Squares of differential operators for a quartic dispersion

(a) On the line, with p = −i d/dx, let H = p⁴ + px²p − (1/2)p² + (1/2)x². Enclose E₀, the infimum of ⟨H⟩.
(b) As in (a), with H = p⁴ + px²p − p² + (1/2)x².
(c) As in (a), with H = p⁴ + px²p − 4p² + (1/2)x².

Bounds are rounded outwards (lower ones down, upper ones up). Gaps and percentages come from the rounded numbers as printed.

(a) H is real, so take ψ real. Products are reduced by parts: ∫fψψ′ = −½∫f′ψ², ∫fψ′ψ″ = −½∫f′ψ′² and ∫fψψ″ = ∫(½f″ψ² − fψ′²).

The squares
  ‖ψ″ + (1/2)ψ‖² = ⟨p⁴ − p² + 1/4⟩
  ‖xψ′‖² = ⟨px²p⟩
  (1/2)‖ψ′ + xψ‖² = ⟨(1/2)p² + (1/2)x² − 1/2⟩
add up to ⟨H − 1/4⟩, so E₀ ≥ 1/4 = 0.25.

Mixing xψ′ into the squares does better:
  ‖ψ″ + xψ′ + (3/4)ψ‖² = ⟨p⁴ + px²p − (5/2)p² − 3/16⟩
  2‖ψ′ + (1/2)xψ‖² = ⟨2p² + (1/2)x² − 1⟩
These add up to ⟨H − 19/16⟩, so E₀ ≥ 19/16 > 1.187.

The state e^(−x²/3) has ⟨p⁴⟩ = 1/3, ⟨px²p⟩ = 3/4, ⟨p²⟩ = 1/3 and ⟨x²⟩ = 3/4, so E₀ ≤ 1/3 + 3/4 − 1/6 + 3/8 = 31/24 < 1.292.

So 1.187 ≤ E₀ ≤ 1.292, a gap of 13% of the height above the least value of H's Weyl symbol (0.817). Numerically (uncertified) E₀ ≈ 1.2547. On the same scale the lower bounds 0.250 and 1.187 miss it by 123% and 8.3%, and the upper by 4.6%.

(b) The squares
  ‖ψ″ + (3/5)ψ‖² = ⟨p⁴ − (6/5)p² + 9/25⟩
  ‖xψ′‖² = ⟨px²p⟩
  (1/5)‖ψ′ + (3/2)xψ‖² = ⟨(1/5)p² + (9/20)x² − 3/10⟩
  (1/20)‖xψ‖² = ⟨(1/20)x²⟩
add up to ⟨H + 3/50⟩, so E₀ ≥ −3/50 = −0.06.

Mixing xψ′ into the squares does better:
  ‖ψ″ + xψ′ + (3/4)ψ‖² = ⟨p⁴ + px²p − (5/2)p² − 3/16⟩
  (3/2)‖ψ′ + (17/30)xψ‖² = ⟨(3/2)p² + (289/600)x² − 17/20⟩
  (11/600)‖xψ‖² = ⟨(11/600)x²⟩
These add up to ⟨H − 83/80⟩, so E₀ ≥ 83/80 > 1.037.

The state e^(−x²/3) has ⟨p⁴⟩ = 1/3, ⟨px²p⟩ = 3/4, ⟨p²⟩ = 1/3 and ⟨x²⟩ = 3/4, so E₀ ≤ 1/3 + 3/4 − 1/3 + 3/8 = 9/8 = 1.125.

So 1.037 ≤ E₀ ≤ 1.125, a gap of 10% of the height above the least value of H's Weyl symbol (0.851). Numerically (uncertified) E₀ ≈ 1.1011. On the same scale the lower bounds −0.060 and 1.037 miss it by 136% and 7.5%, and the upper by 2.8%.

(c) The squares
  ‖ψ″ + 2ψ‖² = ⟨p⁴ − 4p² + 4⟩
  ‖xψ′‖² = ⟨px²p⟩
  (1/2)‖xψ‖² = ⟨(1/2)x²⟩
add up to ⟨H + 4⟩, so E₀ ≥ −4.

Mixing xψ′ into the squares does better:
  ‖ψ″ + xψ′ + (8/5)ψ‖² = ⟨p⁴ + px²p − (21/5)p² + 24/25⟩
  (1/5)‖ψ′ + (3/2)xψ‖² = ⟨(1/5)p² + (9/20)x² − 3/10⟩
  (1/20)‖xψ‖² = ⟨(1/20)x²⟩
These add up to ⟨H + 33/50⟩, so E₀ ≥ −33/50 = −0.66.

The state e^(−3x²/4) has ⟨p⁴⟩ = 27/16, ⟨px²p⟩ = 3/4, ⟨p²⟩ = 3/4 and ⟨x²⟩ = 1/3, so E₀ ≤ 27/16 + 3/4 − 3 + 1/6 = −19/48 < −0.395.

The state (1 − x²/3)e^(−5x²/12) has ⟨p⁴⟩ = 925/432, ⟨px²p⟩ = 13/12, ⟨p²⟩ = 35/36 and ⟨x²⟩ = 1/3, so E₀ ≤ 925/432 + 13/12 − 35/9 + 1/6 = −215/432 < −0.497.

So −0.660 ≤ E₀ ≤ −0.497, a gap of 5.5% of the height above the least value of H's Weyl symbol (2.99). Numerically (uncertified) E₀ ≈ −0.5134. On the same scale the lower bounds −4.000 and −0.660 miss it by 117% and 4.9%, and the upper bounds −0.395 and −0.497 by 4.0% and 0.55%.